Bose–Bose mixture on the checkerboard lattice at filling 3/4 + 1/4

Each site of the infinite checkerboard lattice (a square lattice with both diagonals in every second square) holds any number of bosons a and b, with n = n_a + n_b. A site has 4 square bonds and 2 diagonal bonds.
H = −Σ_square K_ij − 2 Σ_diagonal K_ij + Σ u_i, with K_ij = a_i†a_j + b_i†b_j + h.c. and u = 3n_a(n_a − 1) + 3n_b(n_b − 1) + 3n_a n_b.
Bound e, the lowest energy per site at mean density ⟨n_a⟩ = 3/4 and ⟨n_b⟩ = 1/4.

Bounds and percentage ranges are rounded outwards (lower ends down, upper ends up). Gaps and other percentages come from the printed numbers.

Anderson's bound writes H as a sum of overlapping cluster Hamiltonians h, each at least its lowest level. A chemical potential handles the density: replacing u by v = u + 3.9n_a + 5.2n_b shifts e by 4.225. Each h conserves N = Σ n, so small N can be diagonalized (levels at or near the minimum are rounded down, to certified floors). For the tail of large N, h is bounded by a sum of one-site floors, since ±K_ij ≤ n_i + n_j, and minimizing over the composition gives u ≥ (9/4)n² − 3n. Of the coefficients of n_a and n_b, the lower is used for n.
A square bond has h = −K₁₂ + (1/8)(v₁ + v₂). On |a, a⟩, |a², 0⟩ (symmetrized) it is [0.975, −2; −2, 1.725]. For N = 0…5 the lowest levels, with their (N_a, N_b), are 0, −0.513 (1, 0), −0.6849 (2, 0), −0.673 (2, 1), −0.314 (2, 2), 0.241 (3, 2). For whole n the floor is 0.28125n² − 0.8875n ≥ 0.6n − 1.93125 on each end, so h ≥ 0.6N − 3.8625, which is at least −0.2625 from N = 6 on.
A diagonal bond has 2 times the h of a square bond.
So e ≥ −4.225 + 2 × (−0.6849) − 1.3698 ≥ −6.965.

Trial states bound e from above. The best Gutzwiller product of one-site states that was found has probabilities P(0), P(1), … ≈ 0.295, 0.457, 0.205, 0.039, 0.004, <0.001, … with |⟨a⟩| = 0.85 and |⟨b⟩| = 0.49. From its unrounded amplitudes, on-site energy 1.6284 and hopping −7.6739 give e ≤ −6.045. Products of clusters of 2 sites, holding 1/2 of the diagonal bonds, give −6.060.

In the table, a cluster's bonds first have equal weights within a class, each with its share of its ends. Then each u, n_a, n_b and bond gets its own weight. The chemical potential is optimized for every entry. Sectors up to the listed N (lower for a row's smaller clusters) are certified one by one, on symmetric states, which hold the lowest level by Perron–Frobenius. A 4-clique is four mutually bonded sites. Gaps from the reweighted bounds to −6.060 are relative to T = 7.67, the size of the hopping energy in the cluster product.
clusters | sites | N ≤ | states in the largest sector | e ≥ (equal) | e ≥ (reweighted) | gap | seconds
bonds | 2, 2 | 18 | 50 | −6.963 | −6.963 | 12% | 2
pairs of adjacent bonds of one class | 3, 3 | 10 | 225 | −6.687 | −6.679 | 8.1% | 2
triangles | 3 | 10 | 225 | −6.679 | −6.678 | 8.1% | 1
4-rings + diagonal bonds | 4, 2 | 12 | 952 | −6.762 | −6.714 | 8.5% | 3
4-cliques | 4 | 12 | 952 | −6.550 | −6.550 | 6.4% | 2

At the optimum the 4-site cluster has N = 4, and P(n) ≈ 0.263, 0.500, 0.211, 0.025, 0.001, <0.001, …, against 0.294, 0.459, 0.205, 0.038, 0.004, <0.001, … in the cluster product. Thus −6.550 ≤ e ≤ −6.060, and the Gutzwiller bound is too high by 0.19% to 6.6% of T.

With the hopping scaled by s, using reweighted 4-cliques:
s | e ≥ | Gutzwiller e ≤
1/4 | −0.947 | −0.652
1/2 | −2.712 | −2.309
3/4 | −4.609 | −4.145
5/4 | −8.511 | −7.976
3/2 | −10.483 | −9.925
2 | −14.446 | −13.855
As e is concave in s, the true hopping energy at s = 1 is at least (−14.446 + 6.06)/1 = −8.386 and at most (−6.06 + 0.947)/0.75 < −6.817.